Two electrons on a 4-sphere, between two solvable couplings

Two electrons on the surface of a 4-sphere in ℝ⁵ have H = −½(∇₁² + ∇₂²) + V, with V = 22/r along the chord r, for unit radius. For a radius of 22 bohr the energy is E/484 hartree. E is the lowest level of symmetry ³Pᵉ, whose states are functions of r times x₁y₂ − x₂y₁.

Bounds are rounded outwards (lower ones down, upper ones up), and λ's fraction of the way between the solvable couplings is rounded down. Relative errors come from the printed numbers.

Write the state as f(r) times the free state with orbital momenta 1 and 1. On f, H = 4 + K + V, and means ⟨…⟩ have the weight r⁵(4 − r²)² on [0, 2]. Here Krᵏ = ¼k(k + 10) rᵏ − k(k + 4) rᵏ⁻². With V = λ/r and ε = E − 4, f = Σcₖrᵏ needs k(k + 4)cₖ = λcₖ₋₁ + [¼(k − 2)(k + 8) − ε]cₖ₋₂, with c₀ = 1.

To end at degree 4 the series needs ε = 14, and then c₁ = (1/5)λ, c₂ = −7/6 + (1/60)λ², c₃ = −(41/252)λ + (1/1260)λ³, c₄ = 7/24 − (373/40320)λ² + (1/40320)λ⁴ and c₅ = (991/45360)λ − (509/1814400)λ³ + (1/1814400)λ⁵. The largest zero of c₅, λ² = 509/2 + √(100521/4), λ ≈ 20.32302, gives the nodeless ground state f ≈ 1 + 4.065r + 5.717r² + 3.355r³ + 0.7017r⁴.

To end at degree 5 the series needs ε = 75/4, and then c₁ = (1/5)λ, c₂ = −25/16 + (1/60)λ², c₃ = −(127/560)λ + (1/1260)λ³, c₄ = 1275/2048 − (123/8960)λ² + (1/40320)λ⁴, c₅ = (63643/1075200)λ − (187/403200)λ³ + (1/1814400)λ⁵ and c₆ = −1615/32768 + (133753/64512000)λ² − (67/6912000)λ⁴ + (1/108864000)λ⁶. The largest zero of c₆, λ ≈ 27.78166, gives likewise f ≈ 1 + 5.556r + 11.30r² + 10.72r³ + 4.802r⁴ + 0.8210r⁵.

ε(λ) is concave, being a minimum of linear functions, and λ = 22 lies at least 0.22483 of the way from 20.32302 to 27.78166, so ε ≥ 14 + 0.22483 × 19/4 ≥ 15.067. The two exact states, used as trial states, give the tangents 14 + 1.67698 × 0.645562 ≤ 15.0826 and 75/4 − 5.78166 × 0.629081 ≤ 15.1129, whose slopes are their means of 1/r.

At λ = 22 itself, take ε = 15.03, the best from a scan, and stop at degree 5, working with exact coefficients and rounding only for display:
f ≈ 1 + 4.4r + 6.8142r² + 4.5657r³ + 1.2160r⁴ + 0.058802r⁵
(K + V − 15.03)f ≈ 0.04112r⁴ + 0.2187r⁵.
Both are positive, so Barta gives ε ≥ 15.03.
With 15.26 and degree 4:
f ≈ 1 + 4.4r + 6.795r² + 4.4974r³ + 1.1257r⁴
(K + V − 15.26)f ≈ −0.01589r³ − 1.418r⁴.
Their signs differ everywhere, so the mean energy is lower and ε ≤ 15.26.

⟨Krᵏ⟩ = 0 and ⟨r⟩ = 320/231 give ⟨r²⟩ = 2, ⟨r³⟩ = 1280/429, ⟨r⁴⟩ = 32/7, ⟨r⁵⟩ = 1024/143, ⟨r⁶⟩ = 80/7, ⟨r⁷⟩ = 4096/221 and ⟨r⁸⟩ = 640/21, and so on. So Barta's unrounded f has ⟨f²⟩ ≈ 1938.6, mean 15.03 + 0.04902103 and variance 0.0002005. The series ends at degree 5 with one change of sign at λ ≈ 16.01, where the second level is therefore at least 75/4, and it rises with λ, so Temple subtracts 0.0002005/(75/4 − 15.07902103).

Against the estimate ε ≈ 15.07899626 from 14 powers:
method | ε | relative error
chord | ≥ 15.067 | 0.080%
series of degree 5 | ≥ 15.03 | 0.32%
Temple | ≥ 15.078966 | 0.00020%
better tangent | ≤ 15.0826 | 0.024%
series of degree 4 | ≤ 15.26 | 1.2%
mean of Barta's f | ≤ 15.079022 | 0.00017%
Hence 19.078966 ≤ E ≤ 19.079022.